Ground-space overlaps and the gap of a qutrit chain with a matrix-product ground state

On an infinite chain with the states |0⟩, |1⟩, |2⟩, Ω has amplitudes ⋯A(s₁)A(s₂)⋯, where
A(0) = [[2,2], [2,1]]
A(1) = [[1,1], [1,1]]
A(2) = [[1,2], [1,1]]
In H = Σhᵢ, each h projects 2 adjacent sites on the kernel of their density matrix in Ω. Bound the bulk gap Δ.

All bounds are rounded outwards (lower ones down, upper ones up). Percentages come from the printed bounds.

The entries of A(s₁)A(s₂) give the 2-site states that occur in Ω:
(1,1): 8|00⟩ + 4|01⟩ + 4|02⟩ + 4|10⟩ + 2|11⟩ + 2|12⟩ + 6|20⟩ + 3|21⟩ + 3|22⟩
(1,2): 6|00⟩ + 4|01⟩ + 6|02⟩ + 3|10⟩ + 2|11⟩ + 3|12⟩ + 4|20⟩ + 3|21⟩ + 4|22⟩
(2,1): 6|00⟩ + 3|01⟩ + 3|02⟩ + 4|10⟩ + 2|11⟩ + 2|12⟩ + 4|20⟩ + 2|21⟩ + 2|22⟩
(2,2): 5|00⟩ + 3|01⟩ + 5|02⟩ + 3|10⟩ + 2|11⟩ + 3|12⟩ + 3|20⟩ + 2|21⟩ + 3|22⟩
They span 4 of 9 dimensions. Products of length 2 span all 2×2 matrices and 3 sites have exactly 4 zero-energy states. So on any longer stretch those differ only by their end indices, and Ω is the infinite chain's only one.

Lower bounds. Let εₘ be the least nonzero level of m consecutive terms with open ends. Terms more than 1 apart commute, so their products are ≥ 0, and ‖h‖ ≤ 1. Squaring the block and adding its translates, as Knabe did, then gives Δ ≥ (mεₘ − 1)/(m − 1), which no length below makes positive. A semidefinite program also finds a γ for which H² − γH splits into positive m-term pieces and positive distant products, so Δ ≥ γ.
m | largest matrix | εₘ ≥ | unknowns in the program | γ | seconds
2 | 27 | 0.1024 | 15 | fails (≈ −0.21) | 0.01
3 | 81 | 0.1046 | 276 | 0.1514 | 0.1
4 | 243 | 0.1053 | 3003 | 0.16085 | 9
5 | 729 | 0.1053 | – | not run | 0.5

The transfer map E(X) = ΣA(s)XA(s)ᵀ is [[6,7,7,9], [6,4,7,5], [6,7,4,5], [6,4,4,3]] on X₁₁,X₁₂,X₂₁,X₂₂. From (x + 3)(x³ − 20x² − 61x + 36) = 0 its top eigenvalue is λ = 22.63, with left eigenvector L = [[1,0.9214], [0.9214,0.9281]] and right R = [[1,0.7852], [0.7852,0.6258]]. The next in modulus is −3.133, so the correlation length is 0.506.

Inner products of n-site ground states are entries of Eⁿ:
E²: [[174,155,155,151], [132,127,118,124], [132,118,127,124], [102,98,98,103]]
E³: [[3810,3527,3527,3569], [3006,2754,2781,2785], [3006,2781,2754,2785], [2406,2204,2204,2207]]
E⁴: [[86598,79743,79743,80267], [67956,62665,62584,63084], [67956,62584,62665,63084], [54126,49914,49914,50315]]
They fix δ = ‖G_XY G_YZ − G_XYZ‖, where G projects on the zero-energy states of adjacent stretches X, Y, Z. Following Fannes, Nachtergaele and Werner, cover the chain by blocks XY of m terms, s = |X| = |Z| sites apart. Each is at least εₘ(1 − G), and those projectors add up to an operator with gap at least 1 − 2δ. Averaging over the s placements gives Δ ≥ (s/m)εₘ(1 − 2δ):
2+1+2 sites: δ ≤ 0.523, no bound
2+2+2 sites: δ ≤ 0.11, Δ ≥ (2/3)·0.1046·0.78 ≥ 0.0543
3+2+3 sites: δ ≤ 0.0948, Δ ≥ (3/4)·0.1053·0.8104 ≥ 0.0640
3+3+3 sites: δ ≤ 0.0188, Δ ≥ (3/5)·0.1053·0.9624 ≥ 0.0608
Nachtergaele's martingale method instead sorts an excitation by the leftmost site Z at which it leaves the ground space. If YZ has n sites and m terms, X is infinite and δ√n < 1, then Δ ≥ εₘ(1 − δ√n)²/m:
∞+2+1 sites: δ ≤ 0.156, δ√3 ≤ 0.271, Δ ≥ 0.1024·0.729²/2 ≥ 0.0272
∞+3+1 sites: δ ≤ 0.0256, δ√4 ≤ 0.052, Δ ≥ 0.1046·0.948²/3 ≥ 0.0313
∞+4+1 sites: δ ≤ 0.00409, δ√5 ≤ 0.01, Δ ≥ 0.1053·0.99²/4 ≥ 0.0258
∞+5+1 sites: δ ≤ 0.000646, δ√6 ≤ 0.002, Δ ≥ 0.1053·0.998²/5 ≥ 0.0209

One site has density matrix [[0.560,0.314,0.385], [0.314,0.176,0.216], [0.385,0.216,0.264]]. A single mode Σₓe^(ikx)(Oₓ − ⟨O⟩)Ω is orthogonal to Ω, so Δ is at most its energy f/S, where f and S are the Fourier sums over all x of ⟨O₀†HOₓ⟩ and of the connected Cₓ = ⟨O₀†Oₓ⟩. Cₓ and S come from unrounded values:
O | ⟨O⟩ | C₀, C₁, C₂ | f | k | S | Δ ≤
|0⟩⟨0| | 0.560 | 0.246, 0.000503, −0.0000684 | 0.2576 + 0.03282 cos k | π | 0.2453 | 0.917
|0⟩⟨1| | 0.314 | 0.0775, −0.00134, 0.000182 | 0.0808 + 0.00707 cos k | π | 0.0806 | 0.915
|0⟩⟨2| | 0.385 | 0.116, 0.000865, −0.000106 | 0.1227 + 0.01640 cos k | π | 0.1144 | 0.930
|1⟩⟨0| | 0.314 | 0.461, −0.00134, 0.000182 | 0.292 + 0.00983 cos k | π | 0.464 | 0.609
|1⟩⟨1| | 0.176 | 0.145, 0.000150, −0.0000225 | 0.091288 + 0.0046648 cos k | π | 0.14463 | 0.599
|1⟩⟨2| | 0.216 | 0.218, 0.00120, −0.000159 | 0.138 + 0.00684 cos k | π | 0.215 | 0.611
|2⟩⟨0| | 0.385 | 0.412, 0.000865, −0.000106 | 0.278 + 0.108 cos k | π | 0.410 | 0.415
|2⟩⟨1| | 0.216 | 0.129, 0.00120, −0.000159 | 0.0880 + 0.0356 cos k | π | 0.127 | 0.413
|2⟩⟨2| | 0.264 | 0.194, −0.00205, 0.000283 | 0.12993 + 0.048434 cos k | π | 0.19916 | 0.410
Optimizing a plane wave of one tensor that replaces the A's on 1, 2, 3, 4, 5 sites (8, 24, 72, 216, 648 parameters, 2 s) gives Δ ≤ 0.227, 0.1647, 0.16139, 0.16122, 0.16121 at k = π.

So 0.16085 ≤ Δ ≤ 0.16121, a width of 0.22% of the upper bound. Overlapping blocks reach 40% of the upper bound, and the martingale method 19%.